Casimir inequalities for a spin-1 Heisenberg strip with three sites, one heptagon and one octagon per cell

Each cell n ∈ ℤ has spins aₙ, bₙ and cₙ of length 1 (ħ = 1), and

H = Σₙ [2 (aₙ·bₙ + bₙ·cₙ + cₙ·aₙ₊₂) + aₙ·bₙ₊₁].

Bound the ground-state energy per cell, e, in exact rationals by adding angular momenta.

Bounds and percentage ranges are rounded outwards (lower ends down, upper ends up), but a fraction's decimal after ≈ is rounded to the nearest. The gap and percentages come from the printed bounds.

Averaged over n, let x = ⟨aₙ·bₙ⟩, y = ⟨aₙ·bₙ₊₁⟩ and z = ⟨bₙ·cₙ + cₙ·aₙ₊₂⟩/2, so that e = 2x + y + 4z. A block here is two groups of spins, with one coupling inside each and one between them. The pairs in a group of total length A add up to [A(A + 1) − Σs(s + 1)]/2, and groups of lengths A ≥ B have a scalar product in [−B(A + 1), AB]. A block's lowest level, averaged over its images under the lattice's symmetries, is a linear inequality on the means, and a linear program combines these.

Single bonds give x ≥ −2, y ≥ −2 and z ≥ −2, so e ≥ −4 − 2 − 8 = −14.

Blocks of three spins:
- b₁·(a₁ + c₁) ≥ −1×(2 + 1), so x + z ≥ −3 (the last optimum had −4).
- b₂·(a₁ + c₂) ≥ −1×(2 + 1), so y + z ≥ −3 (was −4).
- c₁·(b₁ + a₃) ≥ −1×(2 + 1), so z ≥ −3/2 (was −2).
Then e = 2(x + z) + (y + z) + z ≥ −6 − 3 − 3/2 = −21/2 = −10.5. An optimal point is x = −3/2, y = −3/2, z = −3/2.

Blocks of four spins:
- b₂·(a₁ + a₂ + c₂) ≥ −1×(3 + 1), so x + y + z ≥ −4 (was −9/2).
Then e = (x + y + z) + (x + z) + 2z ≥ −4 − 3 − 3 = −10. An optimal point is x = −3/2, y = −1, z = −3/2. Such blocks of five or six gain nothing in x, y and z alone.

Bring in the uncoupled p = ⟨cₙ·aₙ₊₁ + cₙ·bₙ₊₁⟩/2, q = ⟨aₙ·cₙ + cₙ·bₙ₊₂⟩/2, r = ⟨aₙ·aₙ₊₁ + bₙ·bₙ₊₁⟩/2 and t = ⟨aₙ·cₙ₊₁ + cₙ·bₙ₊₃⟩/2, which must cancel in the end:
- With a₁ + a₂ + c₂ of length 0, 1, 2 or 3, 3 b₂·(a₁ + a₂ + c₂) + a₁·a₂ + a₁·c₂ + a₂·c₂ is at least 0 − 3 = −3, −6 − 2 = −8, −9 + 0 = −9 or −12 + 3 = −9, so 3x + 3y + 3z + q + r + t ≥ −9.
- With a₁ + c₁ of length 0, 1 or 2, 2 b₁·(a₁ + c₁) + a₁·c₁ is at least 0 − 2 = −2, −4 − 1 = −5 or −6 + 1 = −5, so 2x + 2z + q ≥ −5.
- With b₁ + c₁ of length 0, 1 or 2, −b₂·(b₁ + c₁) + b₁·c₁ is at least 0 − 2 = −2, −1 − 1 = −2 or −2 + 1 = −1, so z − p − r ≥ −2.
- With c₁ + a₂ of length 0, 1 or 2, −2 a₁·(c₁ + a₂) + c₁·a₂ is at least 0 − 2 = −2, −2 − 1 = −3 or −4 + 1 = −3, so p − 2q − 2r ≥ −3.
- With a₁ + a₂ of length 0, 1 or 2, −2 c₂·(a₁ + a₂) + a₁·a₂ is at least 0 − 2 = −2, −2 − 1 = −3 or −4 + 1 = −3, so −2q + r − 2t ≥ −3.
Then e = (1/3)(3x + 3y + 3z + q + r + t) + (1/3)(x + z) + (1/3)(2x + 2z + q) + (11/6)z + (1/6)(z − p − r) + (1/6)(p − 2q − 2r) + (1/6)(−2q + r − 2t) ≥ −3 − 1 − 5/3 − 11/4 − 1/3 − 1/2 − 1/2 = −39/4 = −9.75. An optimal point is x = −3/2, y = −3/4, z = −3/2, p = 0, q = 1, r = 1/2, t = 3/4.

All two-group blocks of up to six among nine consecutive spins (ordered a₁, b₁, c₁, a₂, …), with 17 unknowns, give e ≥ −9.6351 from 15 inequalities, a separate certificate that is not printed. The uncoupled p, q, r and t were picked with hindsight, by trying subsets of the means in this program's certificate.

From above, take products of blocks in which two groups at full length are coupled to their least total spin. The projection theorem gives the moments, and a bond between blocks has their product. Periods of 1, 2 and 3 cells were searched.
- Single spins, repeated every three cells: point a₁, c₁, b₂, b₃, c₃ up and b₁, a₂, c₂, a₃ down. Then x = −1, y = (2×1 − 1)/3 = 1/3 and z = (−5×1 + 1)/6 = −2/3, so e ≤ −13/3 ≈ −4.3333.
- Pairs, repeated every three cells: couple c₁ with a₃ to a singlet, so that ⟨c₁·a₃⟩ = −2; likewise a₂ with b₂; likewise b₃ with c₃; point a₁ up and b₁, c₂ down. Then x = (−1 − 2 + 0)/3 = −1, y = 0 and z = (3×0 − 2×2 − 1)/6 = −5/6, so e ≤ −16/3 ≈ −5.3333.
- Up to five spins, repeated every three cells: couple c₁ + b₃ (spin 2) with a₃ + c₃ (spin 2) to a singlet, so that, for example, ⟨c₁·a₃⟩ = −3/2; couple a₂ + c₂ + b₄ (spin 3) with b₂ + a₄ (spin 2) to total spin 1, pointing up, so that, for example, ⟨a₂·b₂⟩ = −4/3, ⟨aᶻ₂⟩ = 2/3 and ⟨bᶻ₂⟩ = −1/2. Then x = (−2×4/3 − 3/2)/3 = −25/18, y = (1/4 + 2×0)/3 = 1/12 and z = (2×0 − 2×4/3 − 2×3/2)/6 = −17/18, so e ≤ −233/36 ≈ −6.4722.

Numerically, locally translation-invariant density matrices on 7 spins certify e ≥ −9.428 (0.9 s for the best cluster tried), and a matrix-product state of bond dimension 32 certifies e ≤ −8.605 (4 s). The gap between the rational bounds −9.6351 (from all two-group blocks) and −233/36 is 3.16, about 37% of |e| ≈ 8.605. By the numerical bounds, the rational lower bound's own error is 6 to 33% of that gap.

The matrix-product state has x = −1.338, y = −0.446, z = −1.371, p = −0.105, q = 0.693, r = 0.223 and t = 0.356 (uncertified). Its excess over −39/4, which includes its own error, is the sum of each inequality's slack times its multiplier:

inequality | slack | multiplier | product
3x + 3y + 3z + q + r + t ≥ −9 | 0.807 | 1/3 | 0.269
x + z ≥ −3 | 0.291 | 1/3 | 0.097
2x + 2z + q ≥ −5 | 0.275 | 1/3 | 0.092
z ≥ −3/2 | 0.129 | 11/6 | 0.237
z − p − r ≥ −2 | 0.511 | 1/6 | 0.085
p − 2q − 2r ≥ −3 | 1.063 | 1/6 | 0.177
−2q + r − 2t ≥ −3 | 1.125 | 1/6 | 0.188

These products, from the rounded means, add up to 1.145.

With coupling J on the x and z bonds, e = Jx + y + 2Jz. Leaving out the uncoupled pairs, the inequalities above give:

J | optimal x, y, z | e ≥
0 to 1/2 | −1, −2, −1 | −2 − 3J
1/2 to 1 | −1, −3/2, −3/2 | −3/2 − 4J
1 to 4 | −3/2, −1, −3/2 | −1 − (9/2)J